Vibrational levels v = 0 to 6 of ¹³³Cs¹⁶O

The ²Π state of ¹³³Cs¹⁶O, not rotating and with electron spin ignored, is modelled in cm⁻¹ on the whole line by

H = −1.7 d²/dx² + V, V = 15430y² − 200y³ + 1100y⁴ + 1700y⁵ + 800y⁶, y = 1 − e⁻ˣ < 1.

Here x = 1.2(r − 2.532) for a bond length r in Å, and the reduced mass 14.277 u gives the kinetic coefficient K = 1.7. V was fitted to CCSD(T)/def2-TZVPP energies from 2.23 to 3.01 Å (rms error 0.4 cm⁻¹ about its unrounded minimum) and made to keep a single well outside that range; the rounded numbers define H.

Enclose the eigenvalues E₀ < … < E₆. Could a single Morse curve have these 7 levels? All claims are about this model, not about experiment.

Bounds, including derived ones and any figure marked "at least", are rounded outwards (lower ones down, upper ones up). Unless stated otherwise, widths and differences come from the printed numbers.

A lower bound on E₆ from a trial function needs one on E₇ first. The Morse curve M = 15600y² − 8 lies under V, since V − M ≈ 8 − 170y² − 200y³ + 1100y⁴ + 1700y⁵ + 800y⁶ is never negative for y ≤ 1 (Sturm's theorem). Its levels, 325.6992(v + ½) − 1.7(v + ½)² − 8, are lower bounds by the min–max principle: E₀ ≥ 154.4, E₁ ≥ 476.7, E₂ ≥ 795.6, E₃ ≥ 1111.1, E₄ ≥ 1423.2, E₅ ≥ 1731.9, E₆ ≥ 2037.2 and E₇ ≥ 2339.1.

As trial functions take φ_v = exp(−(95.22 − v)x − 95.73e⁻ˣ) L_v^(190.44 − 2v)(191.46e⁻ˣ), with L a Laguerre polynomial. They are the eigenfunctions of a Morse curve close to 15579(y − 0.000104)², and their mean energies ε and variances σ² are rational. Kato's inequalities, ε − σ²/(β − ε) ≤ E_v ≤ ε + σ²/(ε − α) for E_(v−1) ≤ α < ε < β ≤ E_(v+1), pass each level's best bound so far to its neighbour. Going down, the first step is 2041.66135 − 9.3892/(2339.1 − 2041.66135) for E₆. Going up from E₀ ≤ 161.6214, the first step is 482.45896 + 1.484/320.83756 for E₁.

v | ε | σ² | lower | upper
0 | 161.62134 | 0.7311 | 161.6190 | 161.6214
1 | 482.45896 | 1.484 | 482.4542 | 482.4636
2 | 800.24948 | 2.702 | 800.2408 | 800.2580
3 | 1115.02992 | 3.4341 | 1115.0189 | 1115.0409
4 | 1426.83597 | 3.6019 | 1426.8243 | 1426.8476
5 | 1735.70207 | 4.5267 | 1735.6872 | 1735.7168
6 | 2041.66135 | 9.3892 | 2041.6297 | 2041.6921

Lehmann's method uses all functions at once: if (H − λ)(H − 2339.1) is negative on a j-dimensional space, at least j levels lie between λ and 2339.1, and as at most 7 lie below that, E_(7−j) > λ. Take exp(−(89.22 + k)x − 95.73e⁻ˣ) for k = 0, …, N − 1, which span φ₀ to φ₆ at N = 7. With Ritz values from above, the widths for some of the levels, in parts per million of the fundamental (320.8 cm⁻¹), are as follows. The first row is the table above, and the others are taken before rounding. Only the first row's time includes optimizing the exponents.

functions | E₀ | E₁ | E₃ | E₄ | E₅ | E₆ | time
one each | 7.5 | 29 | 69 | 73 | 92 | 190 | 700 ms
N = 7 | <0.001 | 0.0033 | 1.3 | 6.4 | 18 | 90 | 10 ms
N = 11 | <0.001 | <0.001 | <0.001 | <0.001 | 0.0029 | 16 | 10 ms
N = 15 | <0.001 | <0.001 | <0.001 | <0.001 | <0.001 | <0.001 | 10 ms

For v = 4, ε is provably below E_v (by 0.00072), so the mean alone would have been a false upper bound. The best of these enclosures for ¹³³Cs¹⁶O, rounded outwards, are:

v | E_v | E_v − 2E_(v−1) + E_(v−2)
0 | [161.62021, 161.62022] | –
1 | [482.45657, 482.45658] | –
2 | [800.24773, 800.24774] | [−3.04522, −3.04518]
3 | [1115.02980, 1115.02981] | [−3.00911, −3.00907]
4 | [1426.83669, 1426.83670] | [−2.97520, −2.97516]
5 | [1735.70009, 1735.70010] | [−2.94351, −2.94347]
6 | [2041.64967, 2041.64968] | [−2.91384, −2.91380]

A Morse spectrum has equal second differences, so these levels are not one. Extrapolating it from the lowest three gives 15E₂ − 24E₁ + 10E₀ for v = 6. That lies in [2040.96013, 2040.96062], and is too low by at least 0.68 cm⁻¹.

Gaps and ratios use the printed bounds unless stated. Intermediate decimals and uncertified values are each rounded from full precision.